How low can the lattice energy of rigid-ion Sr₂SiO₄ be, over all crystal structures?

Ions are modelled as classical hard spheres with central point charges: Sr²⁺ of radius 1.2 Å, Si⁴⁺ of radius 0.35 Å and O²⁻ of radius 1.4 Å. Two ions that don't overlap have the energy Z_i Z_j/r, with r in Å, so the unit is e²/(4πε₀ Å), about 14.4 eV. The radii only define a model, which needn't reproduce a real compound. Bound E₀, the infimum of the Ewald energy per formula unit over all periodic arrangements with the composition Sr₂SiO₄, at any density and with any cell.

Bounds are rounded outwards (lower ones down, upper ones up), and the separate crystals' energies up. Gaps come from the printed bounds, as does the final percentage saved, which is rounded up.

Onsager spreads each charge over its ion's surface. By Newton's theorem no pair energy changes, and the total with the self-energies Z²/(2R) is a nonnegative field energy. So E₀ ≥ −(8/1.2 + 16/0.35 + 16/1.4)/2 ≈ −(6.6667 + 45.7143 + 11.4286)/2 ≥ −32.0. Shells of like sign may overlap, since that only lowers their repulsion. So the cations' shells can grow by δ if the anions' shrink by δ. The best δ solves 8/(1.2 + δ)² + 16/(0.35 + δ)² = 16/(1.4 − δ)², and δ = 0.55 gives E₀ ≥ −(8/1.75 + 16/0.9 + 16/0.85)/2 ≈ −(4.5714 + 17.7778 + 18.8235)/2 ≥ −20.59.

The contact distances are Sr–Sr 2.4, Sr–Si 1.55, Sr–O 2.6, Si–Si 0.7, Si–O 1.75, O–O 2.8, and the radius ratios are 0.86 and 0.25. Each structure type (or its antitype) below has its free parameters tuned within a range and is shrunk until ions touch. Only the nearest shells are listed.
type | O around Sr | O around Si | touching, to 0.5% | volume (Å³) | E, at most
K₂NiF₄ (c/a = 3.17) | 5 at 2.60–2.61, 4 at 2.82 | 6 at 1.98, 16 at 4.43 | Sr–O, O–O | 98.7 | −15.14
spinel | 6 at 2.60, 6 at 4.16 | 4 at 1.86, 12 at 4.02 | Sr–O | 117 | −14.91
The first is I4/mmm with a = 3.966 and c/a = 3.165, Sr at (0, 0, 0.366), Si at (0, 0, 0), O at (0, 1/2, 0) and (0, 0, 0.158). Separate crystals, 2 SrO (CsCl type, −2.711 each) + SiO₂ (ideal cristobalite type, −10.179), give −15.60, which is lower.
The K₂NiF₄ type lies 5.45 above the better smearing bound. Overlapping shells account (from unrounded values) for under 0.1% (Sr–Sr), and field energy for the rest.

More generally, replace each pair energy by a smooth h_ij(r) that is no larger beyond contact. If the matrix of Fourier transforms ĥ_ij(k) is positive semidefinite, the sum of h over all pairs and self-pairs is a sum of squares over k, so E₀ ≥ −[2h_SrSr(0) + h_SiSi(0) + 4h_OO(0)]/2. A semidefinite program takes h_ij as a Gaussian-smoothed pair energy plus a polynomial in r² times a Gaussian, and interval arithmetic verifies it. Its dual is the relaxed optimum, a set of neighbour shells (uncertified, and counted only above 0.02 neighbours) that no crystal need have. Gaps are relative to the best lattice energy found.
method | O touching Sr | O touching Si | h_SrSr(0), h_SiSi(0), h_OO(0) | lower bound | gap | seconds (per Gaussian width)
ionic radii | – | – | 3.333, 45.714, 2.857 | −32.0 | 105% | –
shifted radii | – | – | 2.286, 17.778, 4.706 | −20.59 | 32% | –
degree 3 | 4.21 | 8.58 | 1.981, 13.103, 4.650 | −17.84 | 14% | 0.6
degree 7 | 3.16 | 7.83 | 1.893, 12.665, 4.520 | −17.27 | 11% | 1.2
degree 15 | 3.31 | 7.7 | 1.885, 12.629, 4.509 | −17.22 | 10% | 3.5
degree 23 | 3.31 | 7.7 | 1.885, 12.628, 4.509 | −17.22 | 10% | 5.4
So −17.22 ≤ E₀ ≤ −15.60.

nearest shells | relaxed optimum | K₂NiF₄ type
Sr around Sr | 4.53 at 4.54, 5.19 at 7.94 | 1 at 3.36, 4 at 3.97
Si around Sr | 2.66 at 3.71, 6.2 at 5.82 | 4 at 3.27, 1 at 4.59
O around Sr | 3.31 at 2.60, 6.36 at 4.32 | 5 at 2.60–2.61, 4 at 2.82
Si around Si | 9.55 at 2.90, 3.3 at 3.49 | 4 at 3.97, 4 at 5.61
O around Si | 7.7 at 1.75, 24.2 at 3.43 | 6 at 1.98, 16 at 4.43
O around O | 12.6 at 2.80, 11.7 at 4.33 | 6 at 2.80, 2 at 3.63
Without the hard cores between like charges, the bound falls to −18.42, and the optimum has O–O pairs at 2.22.

So forming Sr₂SiO₄ from the separate crystals above can save at most 11% of their lattice energy.